Lower bounds from smaller clusters, for charges (+4, +1, −2, −3) of masses (5, 5, 3, 1)

Four point charges move in continuous three-dimensional space, with H = Σ pᵢ²/2mᵢ + Σᵢ<ⱼ qᵢqⱼ/rᵢⱼ and ħ = 1. Particles 1 to 4 have charges +4, +1, −2, −3 and masses 5, 5, 3, 1. E is the bottom of the spectrum, at zero total momentum. Labels such as 13 name groups of particles. Bound E by splitting H.

Bounds are rounded outwards (lower ones down, upper ones up). Gaps, and percentages of them, come from the printed numbers.

If H is split into pieces, E is at least the sum of their ground energies. An attraction −g/r with kinetic energy νk²/2, where the momentum k is conjugate to the separation, has the ground energy −g²/(2ν). An isolated pair has ν = 1/mᵢ + 1/mⱼ:
attracting pairs | g | ν | energy alone
13 | 8 | 8/15 | −60
14 | 12 | 1.2 | −60
23 | 2 | 8/15 | −3.75
24 | 3 | 1.2 | −3.75

Drop the repulsions (12, 34) and divide each particle's kinetic energy equally among its attractions. Rounded down, the pairs get ν₁₃ = ν₂₃ = 4/15; ν₁₄ = ν₂₄ = 0.6, so E ≥ −½[64/(4/15) + 144/0.6 + 4/(4/15) + 9/0.6] = −255.00. Better, particle 1 gives all to 13; 2 gives 0.71 to 23 and 0.29 to 24; 3 gives all to 13; 4 gives 0.85 to 14 and 0.15 to 24. Then ν₁₃ = 8/15; ν₁₄ = 0.85; ν₂₃ = 0.142; ν₂₄ = 0.208, and E ≥ −½[64/(8/15) + 144/0.85 + 4/0.142 + 9/0.208] ≥ −180.43.

At zero total momentum p₁ can be eliminated, and any combination Σcₙpₙ with cⱼ − cᵢ = 1 (and c₁ = 0) is conjugate to the separation of i and j. A semidefinite program picks
k₁₃ = 0.394p₂ + p₃ + 0.202p₄, ν₁₃ = 0.512
k₁₄ = 0.214p₂ + 0.097p₃ + p₄, ν₁₄ = 1.11
k₂₃ = −0.795p₂ + 0.205p₃ − 0.082p₄, ν₂₃ = 0.22
k₂₄ = −0.584p₂ − 0.049p₃ + 0.416p₄, ν₂₄ = 0.381
To three decimals, Σνk² is 0.399p₂² + 0.533p₃² + 1.198p₄² + 0.4p₂·p₃ + 0.4p₂·p₄ + 0.399p₃·p₄, and twice the kinetic energy is 0.4p₂² + 0.533p₃² + 1.2p₄² + 0.4p₂·p₃ + 0.4p₂·p₄ + 0.4p₃·p₄. Unrounded, the latter minus the former is positive semidefinite. So E ≥ −½[64/0.512 + 144/1.11 + 4/0.22 + 9/0.381] ≥ −148.27.

A triple can also keep part of a repulsion. Each takes a positive part of the kinetic form, which fixes its three ν (rounded here, with their shares of the isolated values; the rest of each is spent in triples that lack that pair). Its energy is at least inf (hφ)/φ for its Hamiltonian h and any φ > 0 (Barta). Here log φ is a polynomial of 255 terms in compactified distances, and Bernstein expansions verify the infimum. With optimized shares:
134: potential −6.4/r₁₃ − 9.84/r₁₄ + 6/r₃₄, with ν₁₃ = 0.4161 (78%), ν₁₄ = 0.9131 (76%), ν₃₄ = 0.9294 (70%). Its pair 14 alone would have −53.02, and the triple is above −63.325.
123: potential −1.6/r₁₃ − 2/r₂₃ + 1.88/r₁₂, with ν₁₃ = 0.1171 (22%), ν₂₃ = 0.2319 (43%), ν₁₂ = 0.0692 (17%). Its pair 13 alone would have −10.93, and the triple is above −11.196.
124: potential −2.16/r₁₄ − 3/r₂₄ + 2.12/r₁₂, with ν₁₄ = 0.2867 (24%), ν₂₄ = 0.6741 (56%), ν₁₂ = 0.1655 (41%). Its pair 14 alone would have −8.137, and the triple is above −9.837.
No attraction goes to 234. So E ≥ −63.325 − 11.196 − 9.837 ≥ −84.36.

From above, 200 correlated Gaussians give E ≤ −82.89, in ball arithmetic. Relative to that energy:
pieces | E ≥ | gap | seconds
pairs, equal shares | −255.00 | 208% | –
pairs, tuned shares | −180.43 | 118% | –
pairs, mixed momenta | −148.27 | 79% | 0.03
triples | −84.36 | 1.8% | 70
Thus −84.36 ≤ E ≤ −82.89, from the row for triples. Triples close 98% of the gap that pairs leave.

The rest is uncertified. The triples' own trial energies add up to −84.07, so up to about 20% of their gap comes from bounding them, and the rest from the splitting. With the repulsions dropped, the best triples would give about −146. In the Gaussian state the repulsion is 8.68 (12) and 32.2 (34), or 63% of the pairs' gap of 65.38. Each triple's mean in that state exceeds its bound. The last column is the loss, relative to |E|, of the best splitting without that triple and its copies.
triple | mean | excess, over all copies | loss without it
134 | −62.856 | 0.469 | 46%
123 | −10.804 | 0.392 | 4.8%
124 | −9.235 | 0.602 | 9.1%

The relaxations' optimal ⟨1/r⟩, beside the Gaussian state's:
pairs | coupling | pairs' optimum | triples' optimum | Gaussians
12 | +4 | dropped | 2.6 | 2.17
13 | −8 | 15.6 | 13 | 13.4
14 | −12 | 10.8 | 7.4 | 7.38
23 | −2 | 9.09 | 3.0 | 2.21
24 | −3 | 7.87 | 3.0 | 2.23
34 | +6 | dropped | 5.1 | 5.37